Weighted Anderson clusters for the spin-(1, ½) Heisenberg sawtooth chain

Each cell n ∈ ℤ has spins aₙ and bₙ of lengths 1 and ½ (ħ = 1), and

H = Σₙ [aₙ·bₙ + bₙ·aₙ₊₁ + 1.5 aₙ·aₙ₊₁].

Bound the ground-state energy per cell, e, by sharing each coupling among its copies in a finite cluster, equally and then optimally.

Gaps come from the printed, rounded bounds.

If the translates of K add up to H, then e is at least K's lowest level. All bounds are verified and rounded outwards. On the consecutive sites a₁, b₁, a₂, equal shares give

K = a₁·b₁ + b₁·a₂ + (3/2) a₁·a₂.

For total spin ½, with a₁ + b₁ of length ½ or 3/2, the matrix is [[−8/3, −√2/6], [−√2/6, −17/6]]. The sectors of K begin at −3 for total spin ½ (2 multiplets), −1 for 3/2 (2) and 2.5 for 5/2 (1). So e ≥ −3.

On the consecutive sites a₁, b₁, a₂, b₂, a₃ (written a₁…a₃), equal shares give

K = (1/2) (a₁·b₁ + a₂·b₂ + b₁·a₂ + b₂·a₃) + (3/4) (a₁·a₂ + a₂·a₃).

For total spin 0, with a₁ + b₁ and a₁ + b₁ + a₂ of lengths (½, ½), (3/2, ½), (½, 3/2) or (3/2, 3/2), the matrix is [[−8/3, −√2/12, −√2/12, 0], [−√2/12, −3/2, 0, −√5/12], [−√2/12, 0, −3/2, −√5/12], [0, −√5/12, −√5/12, −5/6]]. The sectors of K begin at −2.691 for total spin 0 (4 multiplets), −2.443 for 1 (9), −2.199 for 2 (8), −0.207 for 3 (4) and 2.5 for 4 (1). The lowest is a root of 8λ³ + 40λ² + 59λ + 25. So e ≥ −2.691.

The lowest multiplet has ⟨a₁·b₁⟩ = −0.98 and ⟨a₂·b₂⟩ = 0.41; ⟨b₁·a₂⟩ = 0.41 and ⟨b₂·a₃⟩ = −0.98. To first order, moving part of a positive coupling to a copy with a higher mean raises the level. Optimizing and rounding gives

K = 0.4 a₁·b₁ + 0.6 a₂·b₂ + 0.6 b₁·a₂ + 0.4 b₂·a₃ + 0.75 a₁·a₂ + 0.75 a₂·a₃.

For total spin 0, with a₁ + b₁ and a₁ + b₁ + a₂ of lengths (½, ½), (3/2, ½), (½, 3/2) or (3/2, 3/2), the matrix is [[−12/5, −√2/20, −√2/20, 0], [−√2/20, −31/20, 0, −√5/20], [−√2/20, 0, −31/20, −√5/20], [0, −√5/20, −√5/20, −1]]. The sectors of K begin at −2.412 for total spin 0, −2.394 for 1, −2.410 for 2, −0.313 for 3 and 2.5 for 4. The lowest is a root of 200λ³ + 990λ² + 1527λ + 730. So e ≥ −2.412. This cluster's −2.411 in the table below uses the shares before rounding.

Matrix-product states of bond dimension χ give e ≤ −2.111 (χ = 2), −2.194 (χ = 4), −2.237 (χ = 8), −2.249 (χ = 16), −2.254 (χ = 32) and −2.255 (χ = 48). For 10 of the 16 clusters tried, picked by their results, the table has the lower bound with equal shares, that level's total spin, and the bound with optimized shares. A gap is the distance to −2.255 as a fraction of |e| ≈ 2.255.

cluster | spins | states | equal shares | total spin | gap | optimized | gap | time
a₁b₁a₂ | 3 | 18 | −3 | ½ | 33% | −3 | 33% | 0.01 s
a₁…b₂ | 4 | 36 | −3.283 | 1 | 46% | −3 | 33% | 0.01 s
a₁…a₃ | 5 | 108 | −2.691 | 0 | 19% | −2.411 | 6.9% | 0.02 s
a₁…b₃ | 6 | 216 | −2.802 | ½ | 24% | −2.411 | 6.9% | 0.07 s
a₁…a₄ | 7 | 648 | −2.533 | ½ | 12% | −2.393 | 6.1% | 0.1 s
a₁…b₄ | 8 | 1296 | −2.643 | 0 | 17% | −2.393 | 6.1% | 0.3 s
b₁…b₅ | 9 | 2592 | −2.721 | ½ | 21% | −2.392 | 6.1% | 0.3 s
a₁…a₅ | 9 | 3888 | −2.470 | 0 | 9.5% | −2.321 | 2.9% | 1 s
a₁…b₅ | 10 | 7776 | −2.562 | ½ | 14% | −2.321 | 2.9% | 2 s
b₁…b₆ | 11 | 15552 | −2.622 | 0 | 16% | −2.321 | 2.9% | 50 s

So −2.321 ≤ e ≤ −2.255. The lower bound comes from the row a₁…a₅, by a separate certificate that is not printed. Optimized, a₁…a₃ already beats the −2.470 of nine spins with equal shares. The cluster b₁…b₅, which cuts a₁·b₁, a₁·a₂ on the left and b₅·a₆, a₅·a₆ on the right, leaves an optimized gap of 0.137, which is 2.1 times the 0.066 of a₁…a₅, which cuts b₀·a₁, a₀·a₁ on the left and a₅·b₅, a₅·a₆ on the right. On b₁…b₅ optimizing gains 0.329. With the rest kept equal, reweighting aₙ·bₙ and bₙ·aₙ₊₁ alone recovers 84% of the unrounded gain; aₙ·aₙ₊₁ alone, 1% (separate gains need not add up).

On a₁…a₅, the rounded shares below, listed from left to right, prove e ≥ −2.324. This cluster's −2.321 in the table above uses the shares before rounding. At the optimum, some state of the lowest level gives all copies of a term one mean. The means are uncertified.

term | copies' means at equal shares | new shares | common mean at the optimum | trial state
aₙ·bₙ | −0.97, −0.25, −0.09, 0.41 | 0.12, 0.34, 0.33, 0.21 | −0.185 | −0.175
bₙ·aₙ₊₁ | 0.41, −0.09, −0.25, −0.97 | 0.21, 0.33, 0.34, 0.12 | −0.185 | −0.175
aₙ·aₙ₊₁ | −1.38, −1.32, −1.32, −1.38 | 0.24, 0.51, 0.51, 0.24 | −1.300 | −1.271

Periodic rings have the uncertified energies per cell −2.3854 for 4 cells (below [−2.321, −2.255]), −2.2173 for 5 (above) and −2.2858 for 6 (inside).

With coupling J on aₙ·aₙ₊₁, the cluster a₁…a₃ has these rounded best shares. The upper bounds use χ ≤ 16.

J | equal-share bound | shares of aₙ·bₙ | bₙ·aₙ₊₁ | aₙ·aₙ₊₁ | e ≥ | e ≤
0.375 | −1.317 | 0.46, 0.54 | 0.54, 0.46 | 0.1875, 0.1875 | −1.304 | −1.233
0.75 | −1.680 | 0.4, 0.6 | 0.6, 0.4 | 0.375, 0.375 | −1.511 | −1.422
2.25 | −3.768 | 0.4, 0.6 | 0.6, 0.4 | 1.125, 1.125 | −3.488 | −3.240
3 | −4.865 | 0.4, 0.6 | 0.6, 0.4 | 1.5, 1.5 | −4.586 | −4.265